Vibrational levels v = 0 to 6 of ²⁶Mg²⁹Si⁺

The ²Π state of ²⁶Mg²⁹Si⁺, not rotating and with electron spin ignored, is modelled in cm⁻¹ on the whole line by

H = −1.489 d²/dx² + V, V = 12390y² − 200y³ + 800y⁴ + 1100y⁵ + 600y⁶, y = 1 − e⁻ˣ < 1.

Here x = 1.1(r − 2.714) for a bond length r in Å, and the reduced mass 13.699 u gives the kinetic coefficient K = 1.489. V was fitted to CCSD(T)/def2-TZVPP energies from 2.38 to 3.31 Å (rms error 0.6 cm⁻¹ about its unrounded minimum) and made to keep a single well outside that range; the rounded numbers define H.

Enclose the eigenvalues E₀ < … < E₆. Could a single Morse curve have these 7 levels? All claims are about this model, not about experiment.

Bounds, including derived ones and any figure marked "at least", are rounded outwards (lower ones down, upper ones up). Unless stated otherwise, widths and differences come from the printed numbers.

A lower bound on E₆ from a trial function needs one on E₇ first. The Morse curve M = 12500y² − 6 lies under V, since V − M ≈ 6 − 110y² − 200y³ + 800y⁴ + 1100y⁵ + 600y⁶ is never negative for y ≤ 1 (Sturm's theorem). Its levels, 272.8553(v + ½) − 1.489(v + ½)² − 6, are lower bounds by the min–max principle: E₀ ≥ 130.0, E₁ ≥ 399.9, E₂ ≥ 666.8, E₃ ≥ 930.7, E₄ ≥ 1191.6, E₅ ≥ 1449.6, E₆ ≥ 1704.6 and E₇ ≥ 1956.6.

As trial functions take φ_v = exp(−(91.1 − v)x − 91.63e⁻ˣ) L_v^(182.2 − 2v)(183.26e⁻ˣ), with L a Laguerre polynomial. They are the eigenfunctions of a Morse curve close to 12502(y − 0.000327)², and their mean energies ε and variances σ² are rational. Kato's inequalities, ε − σ²/(β − ε) ≤ E_v ≤ ε + σ²/(ε − α) for E_(v−1) ≤ α < ε < β ≤ E_(v+1), pass each level's best bound so far to its neighbour. Going down, the first step is 1708.74212 − 5.0925/(1956.6 − 1708.74212) for E₆. Going up from E₀ ≤ 135.5212, the first step is 404.42647 + 1.067/268.90527 for E₁.

v | ε | σ² | lower | upper
0 | 135.52118 | 0.5941 | 135.5189 | 135.5212
1 | 404.42647 | 1.067 | 404.4224 | 404.4305
2 | 670.61389 | 1.632 | 670.6076 | 670.6201
3 | 934.11210 | 2.001 | 934.1044 | 934.1197
4 | 1194.94868 | 2.163 | 1194.9402 | 1194.9570
5 | 1453.15018 | 2.7059 | 1453.1395 | 1453.1607
6 | 1708.74212 | 5.0925 | 1708.7215 | 1708.7621

Lehmann's method uses all functions at once: if (H − λ)(H − 1956.6) is negative on a j-dimensional space, at least j levels lie between λ and 1956.6, and as at most 7 lie below that, E_(7−j) > λ. Take exp(−(85.1 + k)x − 91.63e⁻ˣ) for k = 0, …, N − 1, which span φ₀ to φ₆ at N = 7. With Ritz values from above, the widths for some of the levels, in parts per million of the fundamental (268.9 cm⁻¹), are as follows. The first row is the table above, and the others are taken before rounding. Only the first row's time includes optimizing the exponents.

functions | E₀ | E₁ | E₃ | E₄ | E₅ | E₆ | time
one each | 8.6 | 30 | 57 | 62 | 79 | 150 | 700 ms
N = 7 | <0.001 | 0.0063 | 1.8 | 5.7 | 15 | 71 | 7 ms
N = 11 | <0.001 | <0.001 | <0.001 | <0.001 | 0.0024 | 13 | 10 ms
N = 15 | <0.001 | <0.001 | <0.001 | <0.001 | <0.001 | <0.001 | 20 ms

For v = 4, ε is provably below E_v (by 0.00039), so the mean alone would have been a false upper bound. The best of these enclosures for ²⁶Mg²⁹Si⁺, rounded outwards, are:

v | E_v | E_v − 2E_(v−1) + E_(v−2)
0 | [135.51991, 135.51992] | –
1 | [404.42505, 404.42506] | –
2 | [670.61294, 670.61295] | [−2.71727, −2.71723]
3 | [934.11203, 934.11204] | [−2.68882, −2.68878]
4 | [1194.94907, 1194.94908] | [−2.66207, −2.66203]
5 | [1453.14912, 1453.14913] | [−2.63701, −2.63697]
6 | [1708.73568, 1708.73569] | [−2.61351, −2.61347]

A Morse spectrum has equal second differences, so these levels are not one. Extrapolating it from the lowest three gives 15E₂ − 24E₁ + 10E₀ for v = 6. That lies in [1708.19176, 1708.19225], and is too low by at least 0.54 cm⁻¹.

Gaps and ratios use the printed bounds unless stated. Intermediate decimals and uncertified values are each rounded from full precision.